Eleven strictly correlated electrons in a power-law cloud with an exponential core

In continuous three-dimensional space, eleven electrons have a density ρ that is the sum of a part ∝ exp(−2r), holding 6, and a part ∝ (1 + r²/36)⁻⁵, holding 5. Pairs at distance d repel with w = exp(−d/2)/d. V is the least mean repulsion of any plan, a joint distribution of the 11 positions with density ρ.

Bounds on V are rounded outwards (lower ones down, upper ones up), and percentages come from the printed numbers unless stated otherwise.

A first bound uses only ∫r²ρ = 6·3 + 5·21.6 = 126. As Σ_{i<j} d² = 11Σ|r_i|² − |Σr_i|², the mean d² of the 55 pairs is at most (1/5)·126 = 25.2, and since w is falling and convex in d², V is at least 55 times w at that d²: V ≥ 0.89.

Upper bounds. The mean number N(r) within r is 1, 2, … at r = 0.687, 0.984, 1.26, 1.56, 1.89, 2.28, 2.77, 3.39, 4.24, 5.59. Cut ρ into 2200 thin shells of equal weight, deal them into 200 equally likely configurations, optimize each one's angles and rotate it at random. Placing electrons at N(r) = t, 1 + t, 2 + t, … for 0 < t < 1 gives V ≤ 4.6850, the zigzag t, 2 − t, 2 + t, 4 − t, 4 + t, … gives 4.6276, and annealing the deal gives 4.6171 (19 s).

Lower bounds. Suppose w ≥ g = u(r) + u(r′) + Σ_{l≤L} K_l(r, r′) P_l(cos θ) at all radii and mutual angles θ, where each kernel K_l is positive semidefinite. Summed over all pairs and self-pairs, its term is a sum of squared multipole moments, which average at least those of ρ (zero for l > 0). So V ≥ 10∫ρu + ½∬ρρK₀ − ½Σ∫ρK_l(r, r). A semidefinite program finds g in 20 radial splines, and interval arithmetic checks it everywhere, lowering it slightly where needed. Gaps to the best plan are relative to its repulsion:
L | unknowns | V ≥ | gap | time | g at r = r′ = 2.1
0 | 210 | 2.7320 | 41% | 6 s | 0.0292
1 | 420 | 4.3404 | 6.0% | 8 s | 0.0732 + 0.0639 cos θ
2 | 630 | 4.5734 | 0.95% | 11 s | 0.0925 + 0.0958 cos θ + 0.0324 P₂
3 | 840 | 4.6066 | 0.23% | 13 s | 0.1030 + 0.1156 cos θ + 0.0535 P₂ + 0.0134 P₃
4 | 1050 | 4.6067 | 0.23% | 22 s | 0.1030 + 0.1156 cos θ + 0.0536 P₂ + 0.0134 P₃
Terms of g under 0.00005 in size are left out.

So 4.6067 ≤ V ≤ 4.6171. What follows is uncertified. In the best plan, multipole fluctuations account for 2% of the unrounded gap (l = 0), 8% (l = 1), 4% (l = 2) and 27% (l = 3). The rest is any other l, w − g on the plan's pairs, and discretization.

The bound's derivative approximates the Kantorovich potential v = δV/δρ; a trap −v would balance the repulsion. The last three columns are averages over the best plan, for an electron at r and for the count within r:
r | N(r) | ρ | v − v(8.6) | outward force | distance to nearest neighbour | count's variance
0.34 | 0.20 | 1.0 | 2.45 | 0.65 | 1.3 | 0.16
0.54 | 0.59 | 0.68 | 2.29 | 0.89 | 1.3 | 0.24
0.9 | 1.70 | 0.34 | 1.93 | 1.0 | 1.3 | 0.46
1.2 | 2.78 | 0.20 | 1.62 | 0.98 | 1.4 | 0.48
1.5 | 3.82 | 0.12 | 1.34 | 0.86 | 1.6 | 0.15
1.9 | 5.04 | 0.061 | 1.03 | 0.68 | 1.8 | 0.60
2.3 | 6.05 | 0.034 | 0.786 | 0.53 | 2.0 | 0.57
2.8 | 7.06 | 0.018 | 0.561 | 0.38 | 2.2 | 0.08
3.6 | 8.28 | 0.0079 | 0.328 | 0.23 | 3.0 | 0.59
4.6 | 9.33 | 0.0032 | 0.166 | 0.12 | 3.8 | 0.31
6.5 | 10.38 | 0.00062 | 0.0402 | 0.034 | 5.2 | 0.24
8.6 | 10.80 | 0.00011 | 0 | 0.0093 | 7.1 | 0.16

How closely the rounded series for g follow w at r = r′ = 2.1:
θ | w | L = 1 | L = 2 | L = 4
15° | 1.3868 | 0.1349 | 0.2142 | 0.2737
30° | 0.5342 | 0.1285 | 0.1957 | 0.2410
45° | 0.2785 | 0.1184 | 0.1683 | 0.1958
60° | 0.1666 | 0.1052 | 0.1364 | 0.1482
75° | 0.1089 | 0.0897 | 0.1044 | 0.1069
90° | 0.0763 | 0.0732 | 0.0763 | 0.0762
105° | 0.0567 | 0.0567 | 0.0548 | 0.0563
120° | 0.0446 | 0.0413 | 0.0406 | 0.0444
150° | 0.0324 | 0.0179 | 0.0298 | 0.0320
180° | 0.0292 | 0.0093 | 0.0291 | 0.0276

Each program's dual is a relaxed pair distribution. In any plan 11 + 2⟨Σ_{i<j} P_l(cos θ)⟩ is a mean square, but these distributions need to keep it nonnegative only for l ≤ L:
l | L = 1 | L = 2 | L = 4 | plan
1 | 0.5 | 0.5 | 0.7 | 0.2
2 | −38 | 1.2 | 0.5 | 1.3
3 | 23 | −22 | 4 | 6
4 | 42 | 47 | 25 | 21
5 | −4 | −5 | 14 | 6
6 | −6 | 26 | 12 | 11

Some of the plan's configurations, as radii and angles from the outermost, with their repulsion before rounding:
5.8 at 0°, 5.0 at 136°, 4.4 at 118°, 3.6 at 94°, 2.1 at 71°, 1.9 at 61°, 1.6 at 143°, 1.4 at 32°, 1.2 at 118°, 1.1 at 108°, 0.26 at 69°: repulsion 4.60
7.6 at 0°, 4.6 at 152°, 3.6 at 113°, 3.4 at 101°, 2.4 at 78°, 2.0 at 52°, 1.7 at 36°, 1.4 at 138°, 1.2 at 123°, 0.89 at 97°, 0.41 at 53°: repulsion 4.62
9.1 at 0°, 4.1 at 146°, 3.6 at 122°, 3.2 at 105°, 2.4 at 73°, 2.2 at 58°, 1.9 at 33°, 1.3 at 139°, 1.1 at 115°, 0.87 at 99°, 0.50 at 42°: repulsion 4.64
12 at 0°, 3.9 at 155°, 3.2 at 113°, 3.2 at 113°, 2.6 at 77°, 2.2 at 45°, 2.2 at 44°, 1.1 at 127°, 1.1 at 126°, 0.81 at 92°, 0.58 at 37°: repulsion 4.66
8.0 at 0°, 4.7 at 145°, 3.2 at 107°, 2.9 at 89°, 2.6 at 81°, 2.5 at 76°, 1.7 at 12°, 1.5 at 163°, 0.92 at 102°, 0.74 at 91°, 0.65 at 74°: repulsion 4.63